Testing a trial state with one node for a linear-plus-quadratic potential on the line

(a) A particle on the line has H = −d²/dx² + V with V = x²/2 + |x|/4 (ħ²/2m = 1). E₀ < E₁ < … are its levels among odd states. Writing ψ = xf(|x|) makes f a radial function in 3 dimensions, with ∇²f = f″ + 2f′/x and weight x². Below, x stands for |x|. The state f = (x − 7/6)φ with φ = e^(−x) has as many nodes as the eigenfunction of E₁, and mean energy C. Prove or refute the claim E₁ ≤ C.
(b) As in (a), with V = x²/2 + |x| and f = (x − 1)φ.
(c) As in (a), with V = x²/2 + 2|x| and f = (x − 5/6)φ.

Bounds are rounded outwards (lower ones down, upper ones up), and C is rounded towards E₁. Gaps and percentages come from the rounded numbers as printed.

(a) The variational principle covers the trial state only if it is orthogonal to the exact lowest state. Here f′/φ = 13/6 − x. Averaging over the normalized φ², ⟨xⁿ⁺¹⟩/⟨xⁿ⟩ = (n + 3)/2, so ⟨x⟩ = 3/2, ⟨x²⟩ = 3, ⟨x³⟩ = 15/2 and ⟨x⁴⟩ = 45/2. Then
  norm = ⟨x² − 7x/3 + 49/36⟩ = 3 − 7/2 + 49/36 = 31/36
  kinetic = ⟨x² − 13x/3 + 169/36⟩ = 3 − 13/2 + 169/36 = 43/36
  potential = ⟨x⁴/2 − 11x³/12 + 7x²/72 + 49x/144⟩ = 45/4 − 55/8 + 7/24 + 49/96 = 497/96
so C = (43/36 + 497/96)/(31/36) = 1835/248 > 7.39.

The isotonic potential V₀ = 49x²/100 − 141/(2500x²) has levels eₙ = (7/10)(4n + 72/25). Since
  x²(V − V₀ − 1/4) = x⁴/100 + x³/4 − x²/4 + 141/2500 = (x − 2/3)²(x²/100 + 79x/300 + 29/300) + 8x/675 + 907/67500 ≥ 0
min–max gives E₁ ≥ 602/125 + 1/4 = 2533/500.

A second Ritz value is always an upper bound. Take φ = x^(3/2) e^(−2x) and the orthogonal χ = (x − 3/2)φ. Matrix elements are taken as (g, Hh) = ∫(g′h′ + Vgh). Averaging over the normalized φ², ⟨xⁿ⁺¹⟩/⟨xⁿ⟩ = (n + 6)/4, so ⟨1/x²⟩ = 4/5, ⟨1/x⟩ = 4/5, ⟨x⟩ = 3/2, ⟨x²⟩ = 21/8, ⟨x³⟩ = 21/4 and ⟨x⁴⟩ = 189/16. Then
  (φ, Hφ) = ⟨x²/2 + x/4 + 4 − 6/x + 9/(4x²)⟩ = 21/16 + 3/8 + 4 − 24/5 + 9/5 = 43/16
  (φ, Hχ) = ⟨x³/2 − x²/2 + 29x/8 − 14 + 51/(4x) − 27/(8x²)⟩ = 21/8 − 21/16 + 87/16 − 14 + 51/5 − 27/10 = 1/4
  (χ, Hχ) = ⟨x⁴/2 − 5x³/4 + 35x²/8 − 343x/16 + 157/4 − 99/(4x) + 81/(16x²)⟩ = 189/32 − 105/16 + 735/64 − 1029/32 + 157/4 − 99/5 + 81/20 = 139/64
  ‖χ‖² = ⟨x² − 3x + 9/4⟩ = 21/8 − 9/2 + 9/4 = 3/8
The Ritz values solve (E − 43/16)(E − 139/24) = 1/6, so E₀ ≤ 407/96 − √((149/96)² + 1/6) < 2.64 and E₁ ≤ 407/96 + √((149/96)² + 1/6) < 5.85. That is less than C, so the claim is true here.

So 5.06 ≤ E₁ ≤ 5.85, a gap of 26% of the spacing E₁ − E₀ (3.00). Numerically (uncertified) E₁ ≈ 5.447. On the same scale the lower bound misses it by 13%, and the upper by 13%.

(b) Here f′/φ = 2 − x. Averaging over the normalized φ², ⟨xⁿ⁺¹⟩/⟨xⁿ⟩ = (n + 3)/2, so ⟨x⟩ = 3/2, ⟨x²⟩ = 3 and ⟨x⁴⟩ = 45/2. Then
  norm = ⟨x² − 2x + 1⟩ = 3 − 3 + 1 = 1
  kinetic = ⟨x² − 4x + 4⟩ = 3 − 6 + 4 = 1
  potential = ⟨x⁴/2 − 3x²/2 + x⟩ = 45/4 − 9/2 + 3/2 = 33/4
so C = (1 + 33/4) = 37/4 = 9.25.

Let ξ = P exp(−∫W dx) have one node in x > 0. States that vanish at ξ's node form a subspace of codimension one, on which Barta's argument works on each side, so E₁ ≥ inf U with U = Hξ/ξ = V + div W − W² + (2WP′ − ∇²P)/P and div W = W′ + 2W/x. W is chosen to cancel the pole, and primes mean d/dx. Take P = x − 6/5 and W = 25x/36. Then
  2WP′ − ∇²P = 25x/18 − 2/x = (25/18 + 5/(3x))(x − 6/5)
  V + div W − W² = 23x²/1296 + x + 25/12
  U = 23x²/1296 + x + 125/36 + 5/(3x)
  x(U − 6) = 23x³/1296 + x² − 91x/36 + 5/3 = (8281/8640)(x − 120/91)² + 23x³/1296 + 359x²/8640 ≥ 0
so E₁ ≥ 6.

Take φ = x e^(−2x) and the orthogonal χ = (x − 5/4)φ. Averaging over the normalized φ², ⟨xⁿ⁺¹⟩/⟨xⁿ⟩ = (n + 5)/4, so ⟨1/x²⟩ = 4/3, ⟨1/x⟩ = 1, ⟨x⟩ = 5/4, ⟨x²⟩ = 15/8, ⟨x³⟩ = 105/32 and ⟨x⁴⟩ = 105/16. Then
  (φ, Hφ) = ⟨x²/2 + x + 4 − 4/x + 1/x²⟩ = 15/16 + 5/4 + 4 − 4 + 4/3 = 169/48
  (φ, Hχ) = ⟨x³/2 + 3x²/8 + 11x/4 − 11 + 7/x − 5/(4x²)⟩ = 105/64 + 45/64 + 55/16 − 11 + 7 − 5/3 = 11/96
  (χ, Hχ) = ⟨x⁴/2 − x³/4 + 73x²/32 − 263x/16 + 101/4 − 45/(4x) + 25/(16x²)⟩ = 105/32 − 105/128 + 1095/256 − 1315/64 + 101/4 − 45/4 + 25/12 = 1747/768
  ‖χ‖² = ⟨x² − 5x/2 + 25/16⟩ = 15/8 − 25/8 + 25/16 = 5/16
The Ritz values solve (E − 169/48)(E − 1747/240) = 121/2880, so E₀ ≤ 27/5 − √((451/240)² + 121/2880) = 27/5 − 33√21/80 < 3.51 and E₁ ≤ 27/5 + √((451/240)² + 121/2880) = 27/5 + 33√21/80 < 7.30. That is less than C, so the claim is true here.

So 6.00 ≤ E₁ ≤ 7.30, a gap of 37% of the spacing E₁ − E₀ (3.50). Numerically (uncertified) E₁ ≈ 6.872. On the same scale the lower bound misses it by 25%, and the upper by 12%.

(c) Here f′/φ = 11/6 − x. Averaging over the normalized φ², ⟨xⁿ⁺¹⟩/⟨xⁿ⟩ = (n + 3)/2, so ⟨x⟩ = 3/2, ⟨x²⟩ = 3, ⟨x³⟩ = 15/2 and ⟨x⁴⟩ = 45/2. Then
  norm = ⟨x² − 5x/3 + 25/36⟩ = 3 − 5/2 + 25/36 = 43/36
  kinetic = ⟨x² − 11x/3 + 121/36⟩ = 3 − 11/2 + 121/36 = 31/36
  potential = ⟨x⁴/2 + 7x³/6 − 215x²/72 + 25x/18⟩ = 45/4 + 35/4 − 215/24 + 25/12 = 105/8
so C = (31/36 + 105/8)/(43/36) = 1007/86 > 11.70.

Take P = x − 1 and W = 2x/3 + 1/3. Then
  2WP′ − ∇²P = 4x/3 + 2/3 − 2/x = (4/3 + 2/x)(x − 1)
  V + div W − W² = x²/18 + 14x/9 + 17/9 + 2/(3x)
  U = x²/18 + 14x/9 + 29/9 + 8/(3x)
  x(U − 59/8) = x³/18 + 14x²/9 − 299x/72 + 8/3 = (x − 1)²(x/18 + 13/96) + (49/32)(x − 9/7)² ≥ 0
so E₁ ≥ 59/8 > 7.37.

Take φ = x e^(−2x) and the orthogonal χ = (x − 5/4)φ. Averaging over the normalized φ², ⟨xⁿ⁺¹⟩/⟨xⁿ⟩ = (n + 5)/4, so ⟨1/x²⟩ = 4/3, ⟨1/x⟩ = 1, ⟨x⟩ = 5/4, ⟨x²⟩ = 15/8, ⟨x³⟩ = 105/32 and ⟨x⁴⟩ = 105/16. Then
  (φ, Hφ) = ⟨x²/2 + 2x + 4 − 4/x + 1/x²⟩ = 15/16 + 5/2 + 4 − 4 + 4/3 = 229/48
  (φ, Hχ) = ⟨x³/2 + 11x²/8 + 3x/2 − 11 + 7/x − 5/(4x²)⟩ = 105/64 + 165/64 + 15/8 − 11 + 7 − 5/3 = 41/96
  (χ, Hχ) = ⟨x⁴/2 + 3x³/4 − 7x²/32 − 119x/8 + 101/4 − 45/(4x) + 25/(16x²)⟩ = 105/32 + 315/128 − 105/256 − 595/32 + 101/4 − 45/4 + 25/12 = 2167/768
  ‖χ‖² = ⟨x² − 5x/2 + 25/16⟩ = 15/8 − 25/8 + 25/16 = 5/16
The Ritz values solve (E − 229/48)(E − 2167/240) = 1681/2880, so E₀ ≤ 69/10 − √((511/240)² + 1681/2880) < 4.64 and E₁ ≤ 69/10 + √((511/240)² + 1681/2880) < 9.17. That is less than C, so the claim is true here.

So 7.37 ≤ E₁ ≤ 9.17, a gap of 43% of the spacing E₁ − E₀ (4.17). Numerically (uncertified) E₁ ≈ 8.643. On the same scale the lower bound misses it by 31%, and the upper by 13%.